Closed-walk bounds for the Γ-matrix Kitaev model on the pendant-spin square-kagome lattice, K = (1, 1, 1, 1)

Spins 3/2, each with five anticommuting Hermitian matrices Γ that square to 1, sit on the infinite square-kagome lattice with one extra site hanging from every site. Its 2D cell has twelve sites (A1, A2, B1 to B4, C1, C2, D1 to D4), and B3(0,−1) is B3 shifted by (0,−1) cells. Each cell's 18 bonds form four symmetry classes:
class 1, K₁ = 1: A1–B1, A1–B2, A1–B3(0,−1), A1–B4(0,−1), A2–B1(−1,0), A2–B2, A2–B3(−1,0), A2–B4 (making a connected net)
class 2, K₂ = 1: B1–B2, B1–B3, B2–B4, B3–B4 (making squares)
class 3, K₃ = 1: A1–C2, A2–C1 (to the pendant sites, making dimers)
class 4, K₄ = 1: B1–D1, B2–D3, B3–D4, B4–D2 (to the pendant sites, making dimers)
A site uses a different Γ for each of its bonds in H = Σ K ΓᵢΓⱼ. Bound the ground-state energy per site, e, without assuming a flux sector.

Bounds are rounded outwards (lower ones down, upper ones up). Gaps come from the printed bounds.

Kitaev's mapping turns H into free Majorana fermions with conserved bond signs uᵢⱼ = −uⱼᵢ = ±1. For the best signs, e = −⟨|ε|⟩/2, averaged over the eigenvalues ε of Mᵢⱼ = iKuᵢⱼ. Row sums show |ε| ≤ 5. The moments μₙ = ⟨εⁿ⟩ count closed walks, and odd loops cancel against their reverses. Let w₁, w₂, w₃, w₄, w₅ be the mean product of iu around these loops, from −1 (π flux) to 1:
w₁: B1–B2–B4–B3, one square a cell
w₂: A1–B1–B3–B4–A2–B2, four hexagons a cell
w₃: A1–B1–B3–A1(0,1)–B4–B2, two hexagons a cell
w₄: A1–B1–A2(1,0)–B3–A1(0,1)–B4–A2–B2, one octagon a cell
w₅: A1–B1–A2(1,0)–B2(1,0)–A1(1,0)–B4(1,−1)–A2(1,−1)–B3(0,−1), one octagon a cell
With ΣK² = 5 at A1, 5 at B1, 1 at C1 and 1 at D1,
  μ₂ = 3
  μ₄ = 23 + (2/3)w₁
  μ₆ = 217 + 16w₁ + 4w₂ + 2w₃
  μ₈ = 6671/3 + 272w₁ + (352/3)w₂ + (176/3)w₃ + (4/3)w₄ + (4/3)w₅

Cauchy–Schwarz gives e ≥ −√μ₂/2 ≥ −0.8661. An even polynomial that touches t = |ε| from above at 1 and 3 uses more:
  171 + 235t² − 23t⁴ + t⁶ − 384t = (t − 1)²(t − 3)²(19 + 8t + t²) ≥ 0.
Averaging gives 384⟨|ε|⟩ ≤ 564 + (2/3)w₁ + 4w₂ + 2w₃, which is at most 1712/3, at w₁ = 1, w₂ = 1 and w₃ = 1. So e ≥ −107/144 > −0.7431.

For a trial sector, take u = 1 along each bond as listed, but −1 on A1–B1 and B2–B4, repeated in every cell. Then w₁ = −1, w₂ = 1, w₃ = 1, w₄ = −1 and w₅ = −1, and this sector has μ₄ = 67/3 and μ₆ = 207. Hölder's inequality gives e ≤ −√(μ₂³/μ₄)/2 ≤ −0.5497, and polynomials under |ε| of degree 8, 12 and 60 give −0.6169, −0.6420 and −0.6925. An uncertified band sum is −0.6931.

Any even polynomial above |ε| on [0, 5] bounds e from below once every loop is given its worst flux. A linear program picks one of each degree, and Sturm's theorem checks it. The last two columns describe the uncertified optimum, and like the gap they use the loop relations.
degree | loop types | e ≥ | with loop relations | relative gap to −0.6925 | touches at t | w₁, w₂, w₃, w₄
2 | 0 | −0.8661 | −0.8661 | 25% | 1.7 | –
4 | 1 | −0.8200 | −0.8200 | 18% | 1.5, 5.0 | −1
6 | 3 | −0.7408 | −0.7408 | 7.0% | 1.0, 3.1 | −1, 1, 1
8 | 5 | −0.7330 | −0.7330 | 5.8% | 0.9, 3.0, 5.0 | −1, 1, 1, −1
10 | 14 | −0.7123 | −0.7106 | 2.6% | 0.7, 2.4, 3.4 | −1, 1, 1, −1
12 | 62 | −0.7104 | −0.7079 | 2.2% | 0.7, 2.3, 3.4, 5.0 | −1, 0.92, 0.84, −1
14 | 243 | −0.7041 | −0.7017 | 1.3% | 0.6, 2.0, 3.0, 3.4 | −0.88, 0.10, 0.10, 0.10
The 5984 loop relations at degree 14 are among the linear inequalities that follow when two loops' signs fix that of a third.

The best lower bound is the table's entry for degree 14 with loop relations, from a separate polynomial that isn't printed. So −0.7017 ≤ e ≤ −0.6925. The 0.0092 between the bounds is too wide for this energy argument to fix the sign of w₁, w₂ or w₃. Only w₁, w₂ and w₃ were tested in this way.